Bounds on the magnetization curve of the spin-1 Heisenberg antiferromagnet on a modulated honeycomb lattice, J = (1, 1/3, 2/3, 1)

Spins 1 sit on an infinite honeycomb lattice with a periodic pattern of couplings. Its 2D cell has four sites (A, B, C, D), and B(1,0) is B shifted by (1,0) cells. Each cell's six bonds form four symmetry classes:
class 1, J₁ = 1: A–B, A–B(1,0) (making chains)
class 2, J₂ = 1/3: A–C (making dimers)
class 3, J₃ = 2/3: C–D, C–D(1,0) (making chains)
class 4, J₄ = 1: B–D(0,1) (making dimers)
H = Σ J Sᵢ·Sⱼ − h Σ Sᶻᵢ counts each bond once, with ħ = 1. Bound the ground-state energy per site e at every h ≥ 0, and the field h* at which all spins become polarized.

Decimal bounds and ranges are rounded outwards (lower ends down, upper ends up). Gaps and the trial energy's size come from the rounded bounds.

Let c₁, c₂, c₃, c₄ be the mean of ⟨S·S⟩ over each class, and m that of ⟨Sᶻ⟩, which by site letter is m = (1/4)m(A) + (1/4)m(B) + (1/4)m(C) + (1/4)m(D). Then e = (1/2)c₁ + (1/12)c₂ + (1/3)c₃ + (1/4)c₄ − hm. A piece with total spin T has Tᶻ ≤ T, so any rising line under its levels, plotted against T, is an operator inequality in Tᶻ. Averaged over the piece's symmetry copies, it holds for these means in any state. S₁, S₂, … are a piece's spins as listed, and a sum of spins shares its letter with its quantum number.

The bond A–B has levels −2, −1, 1 at T = 0, 1, 2, so c₁ ≥ max[−2, m(A) + m(B) − 2, 2m(A) + 2m(B) − 3].
The bond A–C likewise gives c₂ ≥ max[−2, m(A) + m(C) − 2, 2m(A) + 2m(C) − 3].
The bond C–D likewise gives c₃ ≥ max[−2, m(C) + m(D) − 2, 2m(C) + 2m(D) − 3].
The bond B–D(0,1) likewise gives c₄ ≥ max[−2, m(B) + m(D) − 2, 2m(B) + 2m(D) − 3].
(a) On the three-arm star {B, A, A(−1,0), D(0,1)}, K = S₂+S₃+S₄ and T = S₁+K give S₁·K = (1/2)T(T+1) − (1/2)K(K+1) − 1. Its lowest level for each T is −2, −3, −4, −1, 3 at T = 0, 1, 2, 3, 4, and Tᶻ averages to 2m(A) + m(B) + m(D). So
  2c₁ + c₄ ≥ max[−4, 6m(A) + 3m(B) + 3m(D) − 10, 8m(A) + 4m(B) + 4m(D) − 13].
(b) On the two-arm star {C, D, D(1,0)}, K = S₂+S₃ and T = S₁+K give S₁·K = (1/2)T(T+1) − (1/2)K(K+1) − 1. Its lowest level for each T is −2, −3, −1, 2 at T = 0, 1, 2, 3, and Tᶻ averages to m(C) + 2m(D). So
  2c₃ ≥ max[−3, 2m(C) + 4m(D) − 5, 3m(C) + 6m(D) − 7].
(c) The two-arm star {B, A, D(0,1)} has the levels of (b), and Tᶻ averages to m(A) + m(B) + m(D). So
  c₁ + c₄ ≥ max[−3, 2m(A) + 2m(B) + 2m(D) − 5, 3m(A) + 3m(B) + 3m(D) − 7].
(d) The three-arm star {C, A, D, D(1,0)} has the levels of (a), and Tᶻ averages to m(A) + m(C) + 2m(D). So
  c₂ + 2c₃ ≥ max[−4, 3m(A) + 3m(C) + 6m(D) − 10, 4m(A) + 4m(C) + 8m(D) − 13].

Minimizing e under these, with c₁ ≤ 1, c₂ ≤ 1, c₃ ≤ 1, c₄ ≤ 1, |m(A)| ≤ 1, |m(B)| ≤ 1, |m(C)| ≤ 1 and |m(D)| ≤ 1, gives a broken line:
h | optimal c₁, c₂, c₃, c₄ | optimal m(A), m(B), m(C), m(D) | e ≥
0 to 2 | −7/6, −1, −3/2, −5/3 | 3/4, 1/12, 1/4, 1/4 | −19/12 − (1/3)h
2 to 4 | −1, 1, −1, −2 | 1, 0, 1, 0 | −5/4 − (1/2)h
4 to 14/3 | −1, 0, 0, −1 | 1/2, 1/2, 1, 1/2 | −3/4 − (5/8)h
14/3 to 16/3 | 0, 1, 0, −1 | 1, 1/2, 1, 1/2 | −1/6 − (3/4)h
above 16/3 | 1, 1, 1, 1 | 1, 1, 1, 1 | 7/6 − h
As e is concave in h, and its slope is at least −1, only the corners need proof, each by a positive combination of the inequalities:
  h = 0: e = (1/4)(2c₁ + c₄) + (1/6)c₃ + (1/12)(c₂ + 2c₃) ≥ −1 − 1/4 − 1/3 = −19/12
  h = 2: e = (1/3)(c₁ − m(A) − m(B)) + (1/12)(c₂ − 2m(A) − 2m(C)) + (1/3)(c₃ − m(C) − m(D)) + (1/6)(c₄ − m(B) − m(D)) + (1/12)(2c₁ + c₄) ≥ −2/3 − 1/4 − 2/3 − 1/3 − 1/3 = −9/4
  h = 4: e = (1/6)(−m(C)) + (1/6)(c₁ − m(A) − m(B)) + (1/4)(c₁ − 2m(A) − 2m(B)) + (1/12)(c₂ − 2m(A) − 2m(C)) + (1/3)(c₃ − 2m(C) − 2m(D)) + (1/6)(c₄ − m(B) − m(D)) + (1/12)(c₁ + c₄ − 2m(A) − 2m(B) − 2m(D)) ≥ −1/6 − 1/3 − 3/4 − 1/4 − 1 − 1/3 − 5/12 = −13/4
  h = 14/3: e = (1/3)(−m(C)) + (1/3)(c₁ − 2m(A) − 2m(B)) + (1/12)(c₂ − 2m(A) − 2m(C)) + (1/3)(c₃ − 2m(C) − 2m(D)) + (1/12)(c₄ − 2m(B) − 2m(D)) + (1/6)(c₁ + c₄ − 2m(A) − 2m(B) − 2m(D)) ≥ −1/3 − 1 − 1/4 − 1 − 1/4 − 5/6 = −11/3
  h = 16/3: e = (1/2)(−m(C)) + (1/3)(c₁ − 2m(A) − 2m(B)) + (1/12)(c₂ − 2m(A) − 2m(C)) + (1/3)(c₃ − 2m(C) − 2m(D)) + (1/12)(c₄ − 2m(B) − 2m(D)) + (1/6)(c₁ + c₄ − 3m(A) − 3m(B) − 3m(D)) ≥ −1/2 − 1 − 1/4 − 1 − 1/4 − 7/6 = −25/6

Trial states give upper bounds. In the cone state the spins have azimuth 0° at A, 180° at B, 180° at C, 0° at D in every cell, and one polar angle θ. So e ≤ −(7/6) sin²θ + (7/6) cos²θ − h cos θ, which is least at cos θ = (3/14)h, up to 1.
State 1 has A and D down and the rest up: c₁ = −1, c₂ = −1, c₃ = −1, c₄ = −1 and m = 0, so e ≤ −7/6.
State 2 has all spins up: c₁ = 1, c₂ = 1, c₃ = 1, c₄ = 1 and m = 1, so e ≤ 7/6 − h.

The pieces are added one at a time below. Gaps are relative to 1.166, the size of the trial energy at h = 0. The last column is what the inequalities allow once e is at most the trial energy, before that is rounded.
h | e ≥ from bonds | with (a) | with (b) | with (c) | with (d) | e ≤ | gap | m over its saturated value
0 | −2.334 | −1.834 | −1.667 | −1.667 | −1.584 | −1.166 (state 1) | 36% | ≤ 0.53
1 | −2.334 | −2.000 | −1.917 | −1.917 | −1.917 | −1.273 (cone) | 55% | ≤ 0.66
2 | −2.417 | −2.250 | −2.250 | −2.250 | −2.250 | −1.595 (cone) | 56% | ≤ 0.78
3 | −2.750 | −2.750 | −2.750 | −2.750 | −2.750 | −2.130 (cone) | 53% | 0.18 to 0.88
4 | −3.334 | −3.278 | −3.278 | −3.250 | −3.250 | −2.880 (cone) | 32% | 0.32 to 0.97
5 | −4.084 | −3.950 | −3.950 | −3.917 | −3.917 | −3.833 (state 2) | 7.2% | 0.58 to 1.00

Above h = 16/3 the lower bound equals the polarized state's energy, so h* ≤ 16/3. The cone is lower than that state up to h = 14/3. Small tilts εu, with u = −3, 4, 1, −2 on A, B, C, D, do better. As Σ(uᵢ − uⱼ)² is 98, 16, 18 and 36 by class, they change a cell's energy by ε²/2 times hΣSᵢuᵢ² − ΣJSᵢSⱼ(uᵢ − uⱼ)² = 30h − 454/3, which is negative for h < 227/45. So 5.044 ≤ h* ≤ 5.334.